Particular solutions in a notched hexagon

The vertices are A(0, 0), B(3, 1), C(4, 3), D(3, 4), E(2, 2) and F(0, 1), anticlockwise. Enclose the lowest eigenvalues of the continuum −∇² with hard walls.

Bounds are rounded outwards (lower ones down, upper ones up), and the relative error ε is rounded up.

In polar coordinates about a corner, with θ = 0 on the next side and continuous across the polygon, write [ν] = J_ν(2.5r) sin νθ. If ν is a multiple of 180°/angle, this vanishes on both adjacent sides. The sum u of the terms below solves −∇²u = 2.5²u exactly, and is fitted to be small on the walls. Every fit starts from an accurate finite-element estimate of the level.

corner | angle | terms | r, θ at (2.6, 1.8) | value there
A | 71.57° | 1.14[2.515] | 3.162, 16.3° | −0.199
B | 135° | 0.84[4/3] − 0.69[8/3] − 1.49[4] | 0.8944, 53.1° | 0.369
C | 108.43° | 1.02[1.660] + 0.13[3.320] + 0.29[4.980] | 1.844, 85.6° | 0.024
D | 71.57° | −1.05[2.515] | 2.236, 16.3° | −0.042
E | 216.87° | 1.52[0.830] − 0.87[1.660] + 1.04[2.490] − 0.82[3.320] + 0.98[4.150] | 0.6325, 135.0° | 0.972
F | 116.57° | −0.3[1.544] + 0.11[3.088] − 0.66[4.633] | 2.720, 107.1° | −0.128

side | u at its midpoint, corner by corner | proved bound on its size along the side
AB | 0.132 − 0.015 − 0.115 − 0.038 = −0.036 | 0.064
BC | 0.111 − 0.205 + 0.021 + 0.075 = 0.002 | 0.036
CD | −0.007 − 0.420 + 0.521 − 0.083 = 0.011 | 0.025
DE | 0.170 − 0.525 + 0.331 + 0.033 = 0.009 | 0.022
EF | 0.417 − 0.436 + 0.133 − 0.134 = −0.020 | 0.030
FA | −0.074 − 0.157 + 0.104 + 0.140 = 0.013 | 0.035

On the disc of radius 0.6 about (2.6, 1.8), the angular mean of u is 0.996 J₀(2.5r), whose square integrates to 0.996²π×0.6²(J₀² + J₁²), with J₀ = 0.512 and J₁ = 0.558 at the rim. So ‖u‖ ≥ 0.802. Then ε = (wall maximum)√area/‖u‖ ≤ 0.064√6/0.802 ≤ 0.20, and Moler–Payne puts a level between 2.5²/(1 ± ε), in [5.20, 7.82]. It is λ₁, since finite elements prove λ₂ ≥ 8.37. Longer sums, with the wavenumber refitted, give:

terms | relative error ε | lower | upper | time
24 | 0.026 | 6.10 | 6.44 | 0.5 s
32 | 0.0055 | 6.231 | 6.301 | 0.6 s
40 | 7.1×10⁻⁵ | 6.26606 | 6.26696 | 0.8 s
48 | 1.1×10⁻⁵ | 6.26644 | 6.26659 | 0.9 s

With one corner left out and all 40 terms placed at the others, ε is 0.30 without E (ν = 0.830), 0.058 without B (ν = 4/3), 0.0095 without C (ν = 1.660), 0.0018 without F (ν = 1.544), 0.00077 without D (ν = 2.515) and 9.2×10⁻⁵ without A (ν = 2.515).

Higher levels are enclosed in the same way, and numbered by finite-element bounds on their neighbours.

level | the one before ≤ | the next ≥ | ε, 48 terms | enclosure
2 | 6.27 | 10.5 | 2.2×10⁻⁵ | 8.45045 to 8.45083
3 | 8.46 | 13.5 | 3.9×10⁻⁵ | 10.69367 to 10.69451
4 | 10.7 | 16.9 | 0.00011 | 13.7873 to 13.7904